Lower bounds from spin-reflection positivity for m-divinylbenzene in the Hubbard model

The molecule is C₁₀H₁₀, with the SMILES C=Cc1cccc(C=C)c1. Its 10 carbons, numbered in that order, have one π orbital each, and the 10 bonds are 1–2–…–9, 3–10 and 7–10. The Hamiltonian is H = −t Σ hᵢⱼ + U Σ nᵢ↑nᵢ↓, where hᵢⱼ = Σσ (c†ᵢσ cⱼσ + h.c.) hops along a bond. Here t = 1 and U = 6, so energies are in units of t.

E(M) is the lowest energy of this finite lattice model with 10 π electrons and Sᶻ = M, that is, with total spin at least M. We certify these energies and the spin gap.

Bounds are rounded outwards (lower ones down, upper ones up), unless marked ≈. Differences and percentages come from the printed numbers, and errors marked < are rounded up.

Atoms 1, 3, 5, 7 and 9 form one sublattice, against five in the other, and we start from half the difference, M = 0. Exchange particles and holes for the down spins, with a sign on one sublattice. A state becomes a 252×252 matrix W, indexed by the occupations a of five up electrons and b of five down holes. H acts as L(W) = TW + WT + D∘W, where T is the spinless hopping, ∘ multiplies entries, and D(a, b) = 30 − 6a·b. The cross term is minus a Gram matrix.

Replacing a Hermitian W by |W| can't raise that term and changes no other, so some lowest state has W₀ ⪰ 0 (Lieb). If W ≻ 0 and L(W) ⪰ eW, then E(0) tr(W₀W) = tr(W₀L(W)) ≥ e tr(W₀W). This matrix form of Barta's bound needs only 252×252 factorizations for 63,504 amplitudes. The Hückel levels are ±2.222, ±1.618, ±1.240, ±0.726 and ±0.618. W = 1 has L(W) = 2T, so the lowest five give e ≈ 2×(−6.424) = −12.848. The best determinant found gives −3.22634 and a converged Lanczos vector −4.29112. Errors below are measured from the latter, as shares of the correlation energy between the two, 1.06478.

The matrix exp(−βT) is a projected spin-density-wave state, and multiplying its entries by exp(−gD), a Gutzwiller factor, keeps it positive. With tr W² = 1 and δ = 10⁻⁷ added to the diagonal, the largest e and the Rayleigh quotient bracket E(0) (a dash is below −100):

β | g = 0 | g = 0.05 | g = 0.1 | g = 0.2 | g = 0.3
0.15 | [−8.2, −2.5] | [−9.2, −2.0] | [−10.0, −1.5] | [−11.2, −0.9] | [−11.9, −0.5]
0.3 | [−6.0, −3.48] | [−6.5, −3.1] | [−7.8, −2.7] | [−9.8, −1.7] | [−11.1, −1.0]
0.4 | [−17, −3.47] | [−5.27, −3.56] | [−6.6, −3.2] | [−8.9, −2.1] | [−10.5, −1.3]
0.7 | [−84, −2.1] | [−20, −3.49] | [−5.8, −3.87] | [−7.1, −3.1] | [−9.2, −2.0]
1.5 | [–, 1.0] | [−51, −1.7] | [−18, −3.35] | [−8.0, −3.93] | [−8.2, −2.9]
3 | [–, 2.1] | [−70, −0.8] | [−30, −2.7] | [−13.8, −3.82] | [−11.2, −3.0]

The best lower bound here, at β = 0.4 and g = 0.05, errs by 92%, and the best upper bound, at β = 1.5 and g = 0.2, by 34%. Lanczos vectors grown from W = 1 needn't be positive, so δ is tuned for their lower bounds.

steps | least eigenvalue of W | δ | E(0) ≥ | error | E(0) ≤ | error
4 | −0.01 | 0.1 | −6.80 | 236% | −3.585 | 66%
8 | −0.01 | 0.03 | −6.51 | 208% | −4.128 | 15%
12 | −0.004 | 0.03 | −7.38 | 290% | −4.273 | 1.7%
16 | 2×10⁻⁴ | 0.003 | −5.63 | 126% | −4.2896 | 0.14%
24 | 10⁻⁴ | 3×10⁻⁴ | −4.63 | 32% | −4.29111 | 0.00094%
32 | 6×10⁻⁵ | 10⁻⁵ | −4.308 | 1.6% | −4.29112 | <0.0010%

After 87 Lanczos steps, W's eigenvalues begin 0.551, 0.379, 0.283, 0.254 and 0.199. With δ = 10⁻⁹ it proves −4.29113 ≤ E(0) ≤ −4.29112, in 0.6 s. Other sectors go the same way.

M | size of W | free electrons | E(M) ≥ | E(M) ≤ | E(M) − E(M − 1)
0 | 252 | −12.848 | −4.2912 | −4.2911 | –
1 | 210 | −11.612 | −3.9360 | −3.9359 | [0.3551, 0.3553]
2 | 120 | −10.160 | −3.4249 | −3.4248 | [0.5110, 0.5112]
3 | 45 | −7.680 | −2.6225 | −2.6224 | [0.8023, 0.8025]
4 | 10 | −4.444 | −1.4247 | −1.4246 | [1.1977, 1.1979]
5 | 1 | 0.000 | 0.0000 | 0.0000 | [1.4246, 1.4247]

So the ground state is a singlet, and the lowest state of higher spin is 0.3551 to 0.3553 above it, against 1.236 for free electrons.